Cutting a C₁₁H₁₁ anion with one octagon into fragments: lower bounds in the Hubbard model

The neutral parent is C₁₁H₁₁, with the SMILES [CH2]C(=C)C1=CC=CC=CC=C1. Its 11 carbons, numbered in that order, have one π orbital each, and the 11 bonds are 1–2–3, 4–5–…–11, 2–4 and 4–11. The Hamiltonian is H = −t Σ hᵢⱼ + U Σ nᵢ↑nᵢ↓, where hᵢⱼ = Σσ (c†ᵢσ cⱼσ + h.c.) hops along a bond. Here t = 1 and U = 4, so energies are in units of t.

We bound E₀, the lowest energy of this finite lattice model with 12 π electrons, using interacting pieces of at most six atoms.

Bounds are rounded outwards (lower ones down, upper ones up). Gaps and percentages come from the printed numbers.

From above, the best determinant found, with Sᶻ = 1, gives −1.931 and a Lanczos vector of spin 1 over 213,444 determinants gives E₀ ≤ −3.209, with a hopping energy of −10.6. For a lower bound, put xᵢ = nᵢ − 1 and qᵢ = xᵢ²/2. Since Σxᵢ = 1, the on-site terms equal 4Σqᵢ + 2, and any multiple μ(Σxᵢ − 1) can be subtracted. If H is cut into pieces, E₀ is at least the sum of their lowest eigenvalues, each taken over all electron numbers N and spins S (Anderson's bound).

Start with the bonds. Each term is shared equally among those of the 11 pieces that contain it. Here μ = 2.4, which leaves a constant of 4.4. Like pieces share a row.

piece | how many | N, S | energy ≥
−h₁₂ + 4q₁ + (4/3)q₂ − 2.4x₁ − 0.8x₂ | 2 | 3, 1/2 | −1.276
−h₂₄ + (4/3)(q₂ + q₄) − 0.8(x₂ + x₄) | 1 | 2, 0 | −1.442
−h₄₅ + (4/3)q₄ + 2q₅ − 0.8x₄ − 1.2x₅ | 2 | 2, 0 | −1.350
−h₅₆ + 2(q₅ + q₆) − 1.2(x₅ + x₆) | 6 | 2, 0 | −1.237

So E₀ ≥ 4.4 − 2×1.276 − 1.442 − 2×1.350 − 6×1.237 = −9.716. The pieces' ground states disagree: ⟨q₂⟩ is 0.171 in {2, 4} but 0.217 in {2, 3} (the symmetry-averaged trial state has 0.141). Moving a little of a term to the piece where it contributes the higher energy raises the sum.

The next table tunes the shares, then adds a free-electron piece that spans the whole graph (its minimum is −Σ|one-electron levels|), and then lets overlapping pieces trade terms Sᵢ·Sⱼ, xᵢxⱼ and longer hops that cancel in the sum. Each entry has its own tuned μ. A piece that lies inside a larger one is dropped.

pieces | how many | atoms in each | equal | tuned | free piece | trades | gap/hopping energy | seconds
bonds | 11 | 2 | −9.68 | −9.62 | −7.00 | −7.00 | 36% | 1.8
stars (an atom and its neighbours) | 9 | 3–4 | −5.21 | −4.73 | −4.73 | −4.67 | 14% | 3.1
connected triples | 13 | 3 | −5.91 | −5.49 | −5.36 | −5.17 | 19% | 3.0
connected sets of four | 16 | 4 | −5.76 | −4.37 | −4.37 | −4.23 | 9.6% | 5.8
bonds with all their neighbours | 9 | 4–6 | −5.14 | −4.23 | −4.23 | −4.07 | 8.1% | 11

For the bonds with all their neighbours, the three steps remove 47%, 0% and 8% of the equal shares' gap.

Here is a whole certificate on the bonds with all their neighbours, with the shares from the column “tuned” rounded. Here μ = 1.15, which leaves a constant of 3.15. Copies are images under the symmetries of H. A piece's slack is its mean in the symmetry-averaged trial state less its bound.

piece | copies | N, S | energy ≥ | slack
−(h₁₂ + h₂₃) − 0.9h₂₄ − 0.55(h₄₅ + h₄,₁₁) + 4(q₁ + q₂ + q₃) + 2.8q₄ + 0.9(q₅ + q₁₁) − 1.15(x₁ + x₂ + x₃) − 0.75x₄ − 0.25(x₅ + x₁₁) | 1 | 7, 1/2 | −2.393 | 0.206
−0.05(h₂₄ + h₄₅ + h₄,₁₁ + h₅₆) + 0.2(q₄ + q₅) + 0.05(q₆ + q₁₁) − 0.05(x₄ + x₅) | 2 | 5, 1/2 | −0.172 | 0.048
−0.35(h₄₅ + h₆₇) − 0.65h₅₆ + 0.4q₄ + 2.3q₅ + 2.05q₆ + 0.55q₇ − 0.15x₄ − 0.65x₅ − 0.55x₆ − 0.2x₇ | 2 | 4, 0 | −0.974 | 0.167
−0.3h₅₆ − 0.45h₆₇ − 0.25h₇₈ + 0.55q₅ + 1.55q₆ + 1.5q₇ + 0.4q₈ − 0.2x₅ − 0.45x₆ − 0.4x₇ − 0.15x₈ | 2 | 5, 1/2 | −0.717 | 0.114
−0.2h₆₇ − 0.45h₇₈ − 0.3h₈₉ + 0.35q₆ + 1.45q₇ + 1.6q₈ + 0.5q₉ − 0.15(x₆ + x₉) − 0.4x₇ − 0.425x₈ | 2 | 5, 1/2 | −0.670 | 0.118

So E₀ ≥ 3.15 − 2.393 − 2×0.172 − 2×0.974 − 2×0.717 − 2×0.670 = −4.309. The slacks of all copies add up to 1.100, which is this certificate's gap, and 30% of that lies in the piece on {4, 5, 6, 7} and its image. The best entry in the table of all the cuts gives −4.07 ≤ E₀ ≤ −3.209.